Relaxation of a shock in a biased exclusion process with up to 4 particles a site

A particle hops from a site with a to a neighbour with b at rate u(a)v(b) times 3/4 to the right and 1/4 to the left, where u(1…4) = 1, 1, 1, 2 and v(0…3) = 2, 1, 1, 1. Detailed balance makes minus the generator similar to a symmetric H = Σhᵢ on the infinite chain. Bound Δ, the infimum of its positive spectrum over finite changes to the empty chain, the full chain and the kink that is empty on the left and full on the right.

All bounds are rounded outwards (lower ones down, upper ones up). The percentage width comes from the printed bounds.

By occupations, minus the generator has these nonzero blocks on one bond:
01 10 (and 1 more with this spectrum): [[1,−1], [−3,3]]/2, eigenvalues 0, 2
02 11 20 (and 1 more with this spectrum): [[2,−2,0], [−3,4,−1], [0,−6,6]]/4, eigenvalues 0, 1, 2
03 12 21 30 (and 1 more with this spectrum): [[2,−2,0,0], [−3,4,−1,0], [0,−3,4,−1], [0,0,−6,6]]/4, characteristic polynomial x(x − 2)(16x² − 32x + 13), eigenvalues 0, (4 − √3)/4, (4 + √3)/4, 2
04 13 22 31 40: [[4,−4,0,0,0], [−3,4,−1,0,0], [0,−3,4,−1,0], [0,0,−3,4,−1], [0,0,0,−12,12]]/4, characteristic polynomial x(32x⁴ − 224x³ + 516x² − 452x + 119), eigenvalues 0, 0.459, 1.23, 1.98, 3.33
The largest eigenvalue of any block is at most 17/5. The slowest blocks on two bonds are
001 010 100 (and 1 more with this spectrum): [[1,−1,0], [−3,4,−1], [0,−3,3]]/2, characteristic polynomial x(4x² − 16x + 13), eigenvalues 0, (4 − √3)/2, (4 + √3)/2
002 011 020 101 110 200 (and 1 more with this spectrum): [[2,−2,0,0,0,0], [−3,6,−1,−2,0,0], [0,−6,8,0,−2,0], [0,−6,0,8,−2,0], [0,0,−3,−6,10,−1], [0,0,0,0,−6,6]]/4, characteristic polynomial x(x − 2)(8x² − 24x + 13)(8x² − 40x + 39), eigenvalues 0, (6 − √10)/4, (10 − √22)/4, 2, (6 + √10)/4, …
3 particles (and 1 more with this spectrum): eigenvalues 0, 0.460, 0.970, 1.27, 1.50, …
4 particles (and 1 more with this spectrum): eigenvalues 0, 0.398, 0.788, 1.05, (8 − √6)/4, …
5 particles (and 1 more with this spectrum): eigenvalues 0, 0.430, 0.741, 1.02, 1.25, …
6 particles: eigenvalues 0, 0.468, 0.825, 0.909, 1.19, …

Upper bounds. A lone particle or hole has the band w(1 − (√3/2)cos k), with w = 2, so Δ ≤ 0.2680. A kink's sector has exactly one zero mode, so by min–max the second level of any truncation is at least Δ. The configurations …0044…, …001344…, …0010344…, …002244…, …0014344… give [[4,−4,0,0,0], [−3,8,−2,−1,−2], [0,−6,12,0,0], [0,−3,0,8,0], [0,−6,0,0,12]]/4, whose lowest level is about 0.287 and whose second is at most 1.63. A droplet, a few particles in the empty chain or holes in the full one, has no zero mode, so its first level counts. It is taken up to translation, at k = 0. Keeping more and more configurations, and leaving out sectors that repeat a last bound:
sector of | configurations kept | Δ ≤ | seconds, including any abandoned larger truncations
…0044… | 5, 23, 226 | 1.63, 0.841, 0.403 | 0.6
…00144… | 7, 29, 272 | 1.46, 0.804, 0.410 | 0.7
…00244… | 8, 32, 290 | 1.33, 0.829, 0.446 | 0.7
…00200… | 3, 5, 9, 15, 31 | 0.806, 0.590, 0.516, 0.503, 0.501 | 0.05
…00300… | 6, 15, 45, 120, 496 | 1.06, 0.795, 0.693, 0.679, 0.678 | 0.9
…00400… | 7, 22, 95, 372 | 1.54, 1.09, 0.863, 0.820 | 1
…004100… | 12, 45, 238 | 1.71, 1.20, 0.977 | 0.9

Lower bounds. Let εₘ be the least nonzero level of m consecutive terms with open ends. Terms more than 1 apart commute, so their products are ≥ 0, and ‖h‖ ≤ 17/5. Squaring the block and adding its translates, as Knabe did, then gives Δ ≥ (mεₘ − 17/5)/(m − 1), which no length below makes positive. More flexibly, a semidefinite program makes Σᵢⱼhᵢhⱼ/(m − |i − j|) − γΣhᵢ/m + Y⊗1 − 1⊗Y ≥ 0 on the block, where Y acts on the excited states of m − 1 terms, within each class of strings that they connect. Over all translates Y cancels and only distant products are missing, so H² ≥ γH and Δ ≥ γ.
m | largest matrix | εₘ ≥ | particles in it | unknowns in Y | γ | seconds
2 | 19 | 0.3980 | 4 | 30 | 0.213 | 0.08
3 | 85 | 0.3403 | 8 | 813 | 0.222 | 1
4 | 381 | 0.3085 | 8 | – | not run | 0.5

What mattered at m = 3. Each version of that inequality is limited by a worst block state (uncertified), whose products at distance 0, 1, … add up to about the best γ, in units of its energy.
version | % of its energy in the leading parts of h, by particles n on the bond | products by distance | γ
Y = 0 | n = 1: 18, n = 7: 18, n = 3: 18, n = 5: 18, the rest: 28 | 1.2735, −1.2714, 0.0010 | 0.00315
no products beyond distance 1 | n = 4: 22, n = 1: 20, n = 7: 20, n = 3: 11, the rest: 27 | 1.290, −1.071 | 0.218
full | n = 1: 21, n = 7: 21, n = 4: 21, n = 3: 10, the rest: 27 | 1.315, −1.094, 0.001 | 0.222

So 0.222 ≤ Δ ≤ 0.2680, a width of 17% of the upper bound.